Free energy of the Blume–Capel model on a two-dimensional net with coordination 2, 3 and 5

The infinite net has sites A, B and C in each cell (x,y). The bonds are A–A(0,1), A–B, A–C, A–C(−1,0), B–C and their translates, where a bare letter means cell 0. Each site has a spin σ = +1, 0 or −1. The Boltzmann weight has a factor (2/3)^(σᵢσⱼ) for each bond and 5^(σᵢ²) for each site. Z sums these weights on a box of N sites with free boundaries. Bound p = lim (ln Z)/N, which is −βf per site.

Bounds are rounded outwards (lower ones down, upper ones up). Gaps and percentages come from the printed numbers.

Label sublattices by y mod 2, and give the states +, 0, − independent probabilities (1/8, 1/16, 13/16) on A₀; (13/16, 1/16, 1/8) on A₁; (1/2, 1/12, 5/12) on B₀; (5/12, 1/12, 1/2) on B₁; (9/13, 1/13, 3/13) on C₀; (3/13, 1/13, 9/13) on C₁. By Gibbs–Bogoliubov, p is at least any state's entropy plus its mean log weight, here 0.77021 − 0.37537 ln(2/3) + 0.92575 ln 5, so p ≥ 2.4123.

Order the sites by y, then x, then letter, and write the weight as a product of one factor W per site, which depends on that site and on a few earlier ones, its shield. Summing over the last site turns its W into a number R(shield), and so on backwards, so each site multiplies Z by between min R and max R. Moving a positive factor from some sites in one W to their translates in another leaves p unchanged, and can make R more even. Each site is numbered 0, and its shield 1, 2, … is the first k of its list, but always includes those before the semicolon, with which it interacts.
A: C(−1,0), A(0,−1); A(1,−1), A(−1,0), A(2,−1), A(−2,0), A(3,−1)
B: A; A(1,−1), A(2,−1), A(3,−1), A(−1,0), A(4,−1), A(−2,0)
C: B, A; A(1,−1), A(2,−1), A(3,−1), A(−1,0), A(4,−1)
Shield states are listed up to reversing all spins.

With nothing moved, only the sites that interact with site 0 matter.
A: W = (2/3)^(σ₀σ₁ + σ₀σ₂) · 5^(σ₀²), so R(++) = 20/9 + 1 + 45/4 = 521/36, R(+0) = R(0+) = 10/3 + 1 + 15/2 = 71/6, R(+−) = R(00) = 2×5 + 1 = 11.
B: W = (2/3)^(σ₀σ₁) · 5^(σ₀²), so R(+) = 10/3 + 1 + 15/2 = 71/6, R(0) = 2×5 + 1 = 11.
C: W = (2/3)^(σ₀σ₁ + σ₀σ₂) · 5^(σ₀²), so R(++) = 20/9 + 1 + 45/4 = 521/36, R(+0) = R(0+) = 10/3 + 1 + 15/2 = 71/6, R(+−) = R(00) = 2×5 + 1 = 11.
Hence 11 × 11 × 11 ≤ e^(3p) ≤ 521/36 × 71/6 × 521/36, and 2.397 ≤ p ≤ 2.606.

At k = 1, move factors from 1 of B to 0 of A; 2 of C to 0 of A; 1 of C to 0 of B and 1,2 of C to 0,1 of B.
A: W = (2/3)^(σ₀σ₁ + σ₀σ₂) · 5^(σ₀²) · (27/26)^(σ₀²) · (14/13)^(σ₀²), so R(++) = 2.49 + 1 + 12.58 = 16.07, R(+0) = R(0+) = 3.73 + 1 + 8.39 = 13.12, R(+−) = R(00) = 2×5.59 + 1 = 12.18.
B: W = (2/3)^(σ₀σ₁) · 5^(σ₀²) · (26/27)^(σ₁²) · (14/13)^(σ₀²) · (8/7)^(σ₀σ₁), so R(+) = 320/81 + 26/27 + 245/36 = 3797/324, R(0) = 2×70/13 + 1 = 153/13.
C: W = (2/3)^(σ₀σ₁ + σ₀σ₂) · 5^(σ₀²) · (13/14)^(σ₁² + σ₂²) · (7/8)^(σ₁σ₂), so R(++) = 1.68 + 0.75 + 8.49 = 10.92, R(+0) = R(0+) = 3.10 + 0.93 + 6.96 = 10.99, R(+−) = 2×4.927 + 0.985 ≈ 10.84, R(00) = 2×5.00 + 1 = 11.00.
Hence, rounding outwards, 12.18 × 3797/324 × 10.83 ≤ e^(3p) ≤ 16.07 × 153/13 × 11.00, and 2.447 ≤ p ≤ 2.547.

At k = 3, move factors from 2 of A to 0 of A; 1 of A to 0 of C; 2 of C to 0 of A; 1 of C to 0 of B; 1,2 of A to 0,3 of C; 1,2 of C to 0,1 of B and 1,3 of C to 0,2 of B.
A: W = (2/3)^(σ₀σ₁ + σ₀σ₂) · 5^(σ₀²) · (14/13)^(σ₀² − σ₁² − σ₂²) · (27/26)^(σ₀²) · (7/8)^(σ₁σ₂), so R(+++) = R(++0) = R(++−) = 1.88 + 0.75 + 9.49 = 12.12, R(+−+) = R(+−0) = R(+−−) = 2×5.51 + 0.99 = 12.01, R(00+) = R(000) = 2×5.59 + 1 = 12.18, and otherwise R = 12.18.
B: W = (2/3)^(σ₀σ₁) · 5^(σ₀²) · (16/15)^(σ₀²) · (8/7)^(σ₀σ₁) · (23/24)^(σ₀σ₂), so R(+++) = R(++0) = R(++−) = 3.894 + 1 + 7.304 ≈ 12.20, R(+0+) = R(+00) = R(+0−) = 4.06 + 1 + 7.00 = 12.06, R(+−+) = R(+−0) = R(+−−) = 4.24 + 1 + 6.71 = 11.95, R(0++) = R(0+0) = R(0+−) = 5.11 + 1 + 5.57 = 11.68, R(00+) = R(000) = 2×5.333 + 1 ≈ 11.67.
C: W = (2/3)^(σ₀σ₁ + σ₀σ₂) · 5^(σ₀²) · (14/13)^(σ₀²) · (26/27)^(σ₂²) · (15/16)^(σ₁²) · (8/7)^(σ₀σ₃ − σ₁σ₂) · (24/23)^(σ₁σ₃), so R(+++) = 11.82, R(++0) = 12.25, R(++−) = 12.82, R(+0+) = 11.91, R(+00) = 11.88, R(+0−) = 12.01, R(+−+) = 12.77, R(+−0) = 12.14, R(+−−) = 11.73, R(0++) = 3.95 + 0.96 + 6.81 = 11.72, R(0+0) = 12.20, R(0+−) = 3.025 + 0.963 + 8.889 ≈ 12.88, R(00+) = 11.87, R(000) = 11.77.
Hence, rounding outwards, 12.00 × 11.66 × 11.71 ≤ e^(3p) ≤ 12.19 × 12.20 × 12.88, and 2.467 ≤ p ≤ 2.520.

Next, arbitrary moved factors are optimized for each side separately, the lower one by a local search. The upper bound is then the Markov entropy decomposition, which replaces the entropy per site by that of a site given its shield. Gaps are relative to Δ = p − 2.1716, the gain over uniformly random states, which is 0.324 at the midpoint of the best bounds.
k | shield states | p ≥ | p ≤ | gap/Δ | time
1 | 12 | 2.449 | 2.536 | 27% | 0.1 s
2 | 15 | 2.449 | 2.536 | 27% | 0.09 s
3 | 42 | 2.4915 | 2.4996 | 2.5% | 0.1 s
4 | 123 | 2.4946 | 2.4967 | 0.65% | 0.1 s
5 | 366 | 2.49530 | 2.49603 | 0.23% | 0.2 s
6 | 1,095 | 2.49553 | 2.49577 | 0.074% | 2 s
7 | 3,282 | 2.495613 | 2.495694 | 0.025% | 27 s

Adding A(1,−1) for A, A(2,−1) for B and A(1,−1) for C at k = 3 divides the gap by 11, while adding A(1,−1) for B at k = 2 doesn't change it to the digits shown. The Bethe approximation, 2.5108, lies 4.7% of Δ above the best upper bound. At k = 5, the upper bound is 2.606 with nothing moved, 2.5910 with one-site factors, 2.49649 with pairs, 2.49608 with triples and 2.49603 with four-site factors, as with all factors.

The local distribution that attains the k = 7 upper bound has, uncertified, ⟨σᵢσⱼ⟩ = −0.270 and ⟨σᵢ²⟩ = 0.924, against −0.225 and 0.926 in the product state. With the weight 5^(σᵢ²) changed to w^(σᵢ²), the bounds on p are these.
w | product state ≥ | k = 5 ≥ | k = 5 ≤
2 | 1.611 | 1.68781 | 1.68825
3 | 1.952 | 2.03413 | 2.03470
4 | 2.208 | 2.29103 | 2.29170
5 | 2.412 | 2.49530 | 2.49603
6 | 2.581 | 2.66487 | 2.66563
8 | 2.853 | 2.93640 | 2.93722
15 | 3.458 | 3.54201 | 3.54292